Bounds from closed walks for the Hubbard model on a two-dimensional net with four-rings, hexagons and four sites per cell at n = 1

Spin-½ electrons move on an infinite two-dimensional lattice with sites A, B, C and D in each cell. Each cell's bonds, with the far end's cell offset in brackets, are of four types:
  α: B–D, with t = 1
  β: C–D, C–B(0,1), with t = 1
  γ: B–B(0,1), D–D(0,1), with t = 1
  δ: A–D, A–B(1,0), with t = 2
Coordination numbers are 2 for A and C, and 5 for B and D.

  H = −Σ_bonds t T_ij + Σ_sites U d_i,

with T_ij = Σ_σ (c†_iσ c_jσ + h.c.), n_i = n_i↑ + n_i↓ and d_i = n_i↑ n_i↓. Here U = 3. There is n = 1 electron per site, and e is the ground-state energy per site. What do closed walks prove about e and ⟨d⟩?

Bounds are rounded outwards (lower ones down, upper ones up). Gaps come from the printed bounds, as does the percentage after “at least”, which is rounded down.

The Langer–Mattis bound. The lattice is bipartite, so averaging over particle–hole conjugation makes every ⟨n_iσ⟩ = ½. Then b_iσ = (2n_i,−σ − 1)c_iσ has {b, b†} = 1 and ⟨{c, b†}⟩ = 0, so c and b obey Pauli's principle as two orbitals would. Since d = (c†b + b†c)/4 + n_σ/2, H is quadratic in them apart from U/4 per site, and a level ε of the hopping matrix gives the block [[ε, 0.375], [0.375, 0]] for each spin. Filling the negative levels gives
  e ≥ 0.75 − avg √(ε² + 0.5625),
where avg is the mean over that matrix's spectrum. The Fermi sea in a staggered magnetic field ±Δ has ⟨d_i⟩ = ¼ − m_i², m_i being its staggered shift of ⟨n_i↑⟩. With |U|m² ≥ 2Δm − Δ²/|U|,
  e ≤ 0.75 + Δ²/3 − avg √(ε² + Δ²).

At wave vector k the levels solve ε⁴ + (4 cos k₂)ε³ − (9 − 2 cos 2k₂)ε² + (8 cos k₁ − 18 cos k₂)ε + 8 − 8 cos(k₁ − k₂) = 0. Let w count the walks of j steps to each site, weighted by the product of their t. Then Σw², averaged over the start, is M_2j = avg ε^2j.
  From A, by j:
    1: 2 on D, B(1,0). Σw² = 8.
    2: 8 on A; 2 on D(0,−1), B, C, D(0,1), B(1,−1), C(1,−1), D(1,0), B(1,1). Σw² = 96.
    3: 24 on D, B(1,0); 8 on A(0,−1), A(0,1); 6 on B(0,1), D(1,−1); 4 on A(−1,0), B(0,−1), C(0,−1), A(1,0), C(1,0), D(1,1); 2 on D(0,−2), C(0,1), D(0,2), B(1,−2), C(1,−2), B(1,2). Σw² = 1472.
    4: 96 on A; 50 on 4 sites; 46 on B, D(1,0); 30 on C, C(1,−1); 12 on A(−1,1), A(1,−1); 10 on B(0,2), D(1,−2); 8 on 6 sites; 6 on 4 sites; 2 on 6 sites. Σw² = 26288.
  From B (and likewise D), by j:
    1: 2 on A(−1,0); 1 on B(0,−1), C(0,−1), D, B(0,1). Σw² = 8.
    2: 8 on B; 4 on D(−1,0); 3 on D(0,−1); 2 on A(−1,−1), A(−1,1), A, C, D(0,1); 1 on B(0,−2), C(0,−2), B(0,2). Σw² = 112.
    3: 24 on A(−1,0); 19 on D; 17 on B(0,−1), B(0,1); 11 on C(0,−1); 8 on D(−1,−1), D(−1,1); 6 on A(0,−1); 5 on D(0,−2); 4 on B(−1,0), C(−1,0), A(0,1), B(1,0); 3 on C(0,1), D(0,2); 2 on A(−1,−2), A(−1,2); 1 on B(0,−3), C(0,−3), B(0,3). Σw² = 1918.
  From C, by j:
    1: 1 on D, B(0,1). Σw² = 2.
    2: 2 on A(−1,1), A, B, C, D(0,1); 1 on D(0,−1), B(0,2). Σw² = 22.
    3: 11 on D, B(0,1); 4 on A(−1,0), D(−1,1), A(0,1), B(1,0); 3 on B(0,−1), C(0,−1), C(0,1), D(0,2); 2 on A(−1,2), A(0,−1); 1 on D(0,−2), B(0,3). Σw² = 352.
    4: 36 on B, D(0,1); 30 on A(−1,1), A; 22 on 3 sites including the start; 12 on D(−1,0), B(1,1); 8 on D(−1,2), B(1,−1); 6 on A(−1,−1), A(0,2); 4 on 8 sites; 2 on A(−1,3), A(0,−2); 1 on D(0,−3), B(0,4). Σw² = 6470.
Carried on to j = 6, this gives M_2 = (8 + 2 × 8 + 2)/4 = 6.5, M_4 = (96 + 2 × 112 + 22)/4 = 85.5, M_6 = (1472 + 2 × 1918 + 352)/4 = 1415, M_8 = (26288 + 2 × 36408 + 6470)/4 = 26393.5, M_10 = 527089 and M_12 = 10982763.

In x = ε², the square root has negative even derivatives and positive odd ones. So Gauss's quadrature overestimates its mean, and Radau's, with an extra node at x = 0, underestimates it.
  One Gauss node, at M_2: e ≥ 0.75 − √(6.5 + 0.5625) ≥ −1.9076.
  One Radau node, at M_4/M_2 = 171/13 with weight M_2²/M_4 = 169/342, and Δ = 0.9: 0.75 + 0.27 − (173/342) × 0.9 − (169/342)√(171/13 + 0.81) gives e ≤ −1.2818.
More nodes are zeros of the orthogonal polynomials P_(j+1) = εP_j − a_j P_(j−1), with a_j = 6.5, 173/26, 15098/2249, ≈6.9313, ≈5.2380, ≈7.4013. Numbers marked ≈ are rounded from exact fractions, which the later steps use. An equation with ≈ has rounded coefficients, and the nodes solve the exact one. Each sum is of weight × square root, and its bound is certified from unrounded values.
  Gauss, to M_6: 173x² − 3437x + 7549 = 0 at 2.51469 and 17.35236; 0.73141 × 1.75419 + 0.26859 × 4.23259 ≈ 2.41986, so e ≥ −1.6699.
  Radau, to M_8, Δ = 0.77: x² − 26.798x + 134.81 ≈ 0 at 6.71123 and 20.08715; 0.34211 × 0.77000 + 0.50203 × 2.70262 + 0.15586 × 4.54753 ≈ 2.32900, so e ≤ −1.3813.
  Gauss, to M_10: x³ − 32.036x² + 238.87x − 228.56 ≈ 0 at 1.11887, 9.56867 and 21.34880; 0.51958 × 1.29668 + 0.36823 × 3.18295 + 0.11219 × 4.68095 ≈ 2.37094, so e ≥ −1.6210.
  Radau, to M_12, Δ = 0.7: x³ − 39.438x² + 437.22x − 1226.3 ≈ 0 at 4.27405, 12.87060 and 22.29298; 0.27835 × 0.70000 + 0.41314 × 2.18267 + 0.22748 × 3.65522 + 0.08103 × 4.77315 ≈ 2.31485, so e ≤ −1.4015.
Walks of 16 steps give −1.6065 ≤ e ≤ −1.4093, and of 24 steps give −1.6012 ≤ e ≤ −1.4151, and of 32 steps give −1.6003 ≤ e ≤ −1.4163, in <0.1 s. By Radau's rule the lower formula is at most −1.5999.

Anderson's bound instead spreads one cell of H − μN over equivalent terms of an operator h on the sites A01 B10 C10 B11 D11 B12, numbered from 1, and takes its lowest level over all particle numbers. Sites are named by position, so B10 is site B of cell (1,0). The best weights, at μ = 1.5, round to
  h = −T_45 − 2 T_34 − 2(T_24 + T_46)/2 − 4 T_14 + 3 d_1 + 6 d_4 + 3 d_3 − 1.5 n_1 − 3 n_4 − 1.5 n_3.
With 0, 1, 2, … electrons the lowest levels are about 0.00, −7.04, −12.26, −13.38, −13.436, −13.436, −13.436, −13.436, −13.436, −13.38, −12.26, −7.04, 0.00. The proved minimum gives e ≥ [−13.4361 + 1.5 × 4]/4 ≥ −1.8591.
Below, U varies, and the best bounds' gap is relative to |upper bound|.
U | Langer–Mattis | cluster | upper bound | gap
0.75 | −1.9801 | −2.2509 | −1.9399 | 2.1%
1.5 | −1.8352 | −2.1121 | −1.7585 | 4.4%
3 | −1.6003 | −1.8591 | −1.4163 | 13%
6 | −1.2605 | −1.4478 | −0.9326 | 35%
12 | −0.8575 | −0.9316 | −0.5187 | 65%
The cluster is better in no row. At large U the two formulas tend to −13/|U| and −6.5/|U|.

At U = 3, a Hartree–Fock state in a doubled cell (local spins up to 0.38, hardly any net spin) improves the upper bound to −1.4446, so at least 15% of the gap between the two 32-step bounds lies on the upper side. Thus −1.6003 ≤ e ≤ −1.4446. The lower bound comes from walks of 32 steps, by a separate certificate that is not shown. Since e is concave in U with slope ⟨d⟩, the chord to U = 12 gives ⟨d⟩ ≥ (−0.8575 + 1.4446)/9 ≥ 0.065, and that to U = 0 gives ⟨d⟩ ≤ (−1.4446 + 2.1520)/3 ≤ 0.236. The bound −2.1520 at U = 0 is from the same Gauss rule. Uncertified, the lower formula's slope is 0.138, and the best trial state has 0.203.